Ground-state bootstrap of a pair of double wells

On the whole of ℝ², with ħ = 1, H = ½(p_x² + p_y²) + V and
  V = −2(x² + y²) + 0.25(x⁴ + y⁴) + 2x²y².
Bound the ground energy E₀ on both sides.

Bounds, including derived ones, are rounded outwards (lower ones down, upper ones up). Widths and growth factors come from the printed numbers, and keep two significant digits.

Expanded, V = 0.25x⁴ + 2x²y² + 0.25y⁴ − 2x² − 2y². The ground state is invariant under y → −y, x → −x and (x, y) → (y, x). The partial derivatives of V are
  V_x = x³ + 4xy² − 4x
  V_y = 4x²y + y³ − 4y
Stationarity, ⟨[H, O]⟩ = 0, gives
  O = xp_x: ⟨p_x²⟩ = ⟨x⁴⟩ + 4⟨x²y²⟩ − 4⟨x²⟩
So E₀ = ⟨ε⟩, with ε = 0.75x⁴ + 6x²y² + 0.75y⁴ − 4x² − 4y².

Every state has ⟨O†O⟩ ≥ 0, and the ground state also has ⟨O†[H, O]⟩ ≥ 0, as O cannot lower its energy. For O = ∂_x + W, with a polynomial W, these are ⟨P⟩ ≥ 0 and ⟨N⟩ ≥ 0, where
  P = xV_x + W² − W_x, N = ½V_xx − 2WV_x + 0.5|∇W|², and likewise in the other variables.

From below:
  O = ∂_x + 0.2x: P₁ = x⁴ + 4x²y² − 3.96x² − 0.2
  O = ∂_y + 0.2y: P₂ = 4x²y² + y⁴ − 3.96y² − 0.2
  ε − 0.5P₁ − 0.5P₂ = 0.25x⁴ + 2x²y² + 0.25y⁴ − 2.02x² − 2.02y² + 0.2
This equals −4 + 1.503x²y² + vᵀGv, where the positive pivots of G's Gaussian elimination show that it is a sum of squares:
  v = (y², x², 1), G = [0.25, 0.2485, −1.01; 0.2485, 0.25, −1.01; −1.01, −1.01, 4.2], pivots ≈ 0.25, 0.0030, 0.11
Hence E₀ ≥ −4.

From above:
  O = ∂_x + 1.3x: N₃ = −2.6x⁴ − 10.4x²y² + 11.9x² + 2y² − 1.155
  O = ∂_y + 1.3y: N₄ = −10.4x²y² − 2.6y⁴ + 2x² + 11.9y² − 1.155
  −ε − 0.29N₃ − 0.29N₄ = 0.004x⁴ + 0.032x²y² + 0.004y⁴ − 0.031x² − 0.031y² + 0.6699
This equals 0.57 + 0.025x²y² + vᵀGv:
  v = (y², x², 1), G = [0.004, 0.0035, −0.0155; 0.0035, 0.004, −0.0155; −0.0155, −0.0155, 0.0999], pivots ≈ 0.0040, 9.4×10⁻⁴, 0.036
Hence E₀ ≤ −0.57.

From below:
  O = ∂_x − 1.2x + 0.3x³ + 1.1xy²: P₅ = 0.09x⁶ + 0.66x⁴y² + 1.21x²y⁴ + 0.28x⁴ + 1.36x²y² − 3.46x² − 1.1y² + 1.2
  O = ∂_x − 0.7x + 0.3x³ + 0.9xy²: N₆ = −0.6x⁶ − 4.2x⁴y² − 7.2x²y⁴ + 4.205x⁴ + 15.23x²y² + 0.405y⁴ − 4.73x² + 1.37y² − 1.755
  O = ∂_y − 1.2y + 1.1x²y + 0.3y³: P₇ = 1.21x⁴y² + 0.66x²y⁴ + 0.09y⁶ + 1.36x²y² + 0.28y⁴ − 1.1x² − 3.46y² + 1.2
  O = ∂_y − 0.7y + 0.9x²y + 0.3y³: N₈ = −7.2x⁴y² − 4.2x²y⁴ − 0.6y⁶ + 0.405x⁴ + 15.23x²y² + 4.205y⁴ + 1.37x² − 4.73y² − 1.755
  ε − 0.749P₅ − 0.123N₆ − 0.749P₇ − 0.123N₈ = 0.00639x⁶ + 0.00157x⁴y² + 0.00157x²y⁴ + 0.00639y⁶ − 0.02675x⁴ + 0.21614x²y² − 0.02675y⁴ − 0.17128x² − 0.17128y² − 1.36587
This equals −2.12 + 0.157x²y² + Σ vᵀGv:
  v = (y², x², 1), G = [0.03345, 0.03327, −0.15664; 0.03327, 0.03345, −0.15664; −0.15664, −0.15664, 0.75413], pivots ≈ 0.033, 3.6×10⁻⁴, 0.019
  v = (x³, x), G = [0.00639, −0.0301; −0.0301, 0.142], pivots ≈ 0.0064, 2.1×10⁻⁴
  v = (y³, x²y, y), G = [0.00639, 0.000785, −0.0301; 0.000785, 0.00157, −0.0037; −0.0301, −0.0037, 0.142], pivots ≈ 0.0064, 0.0015, 2.1×10⁻⁴
Hence E₀ ≥ −2.12.

Give weight 1 to x and y and weight 2 to each momentum. Both conditions, for all O up to a total weight, and stationarity, for products of two such O, form a semidefinite program in the moments. Its least and greatest ⟨H⟩ bound E₀, and its duals are checked exactly. The width between the bounds is relative to the zero-point energy, E₀ − min V ≈ 2.55.

constraints | free moments | lower | upper | width | seconds
⟨V⟩ with position moments only | 3 | −4.0001 | none | — | 0.02
weight 2, without ⟨O†[H, O]⟩ ≥ 0 | 3 | −3.88 | none | — | 0.03
weight 2 (8 operators) | 3 | −3.88 | −0.65 | 1.3 | 0.06
weight 3 (16 operators) | 6 | −1.71 | −0.65 | 0.42 | 0.1
weight 4 (30 operators) | 10 | −1.458 | −1.11 | 0.14 | 0.1
weight 5 (50 operators) | 15 | −1.44675 | −1.29 | 0.061 | 0.2
weight 6 (80 operators) | 21 | −1.446183 | −1.433 | 0.0052 | 0.6
weight 7 (120 operators) | 29 | −1.44615867 | −1.44592 | 9.4×10⁻⁵ | 1
weight 8 (175 operators) | 38 | −1.44615812 | −1.4461550 | 1.2×10⁻⁶ | 4
weight 9 (245 operators) | 49 | −1.44615811 | −1.44615808 | 1.2×10⁻⁸ | 13

Trial states give E₀ ≤ −1.16 (Hartree product) and E₀ ≤ −1.44615809 (44 oscillator states a variable). The bootstrap's upper bound passes the first at weight 5.

With constraints left out at weight 6, each bound's distance from the opposite end of the best interval, [−1.44615811, −1.44615809], grows by the factor in brackets:

restriction | lower | upper
momenta appear in no product | −1.89 (×18000) | −0.65 (×61)
no product of two momenta | −1.4476 (×58) | −1.24 (×16)
no O above weight 2 mixes variables | −1.75 (×12000) | −0.79 (×50)
⟨O†O⟩ only without momenta | −1.44692 (×31) | −1.355 (×6.9)
⟨O†O⟩ only to weight 5 | −1.44629 (×5.3) | −1.365 (×6.2)

The same constraints bound other means. The further columns are uncertified.

mean of | certified at weight 6 | a loose optimum at weight 2, without ⟨O†[H, O]⟩ ≥ 0 | Hartree product state
x² | [1.293, 1.306] | 2.030 | 2.69
x²y² | [0.4672, 0.4696] | 0 within 10⁻⁴ | 0.50
x⁴ | [4.065, 4.129] | 8.244 | 9.71
p_x² | [0.760, 0.785] | 0.12 | 0.93

The loose optimum has ⟨x⁴⟩/⟨x²⟩² = 2.00, while the true ratio is in [2.383, 2.470]. The variance of x is at least 1.293, so the dipole sum rule makes its polarizability at least 4 × 1.293² ≥ 6.687. The harmonic approximation min V + ½Σω, with min V ≈ −4 and ω ≈ 2.83, 3.46, gives −0.855, which is provably too high.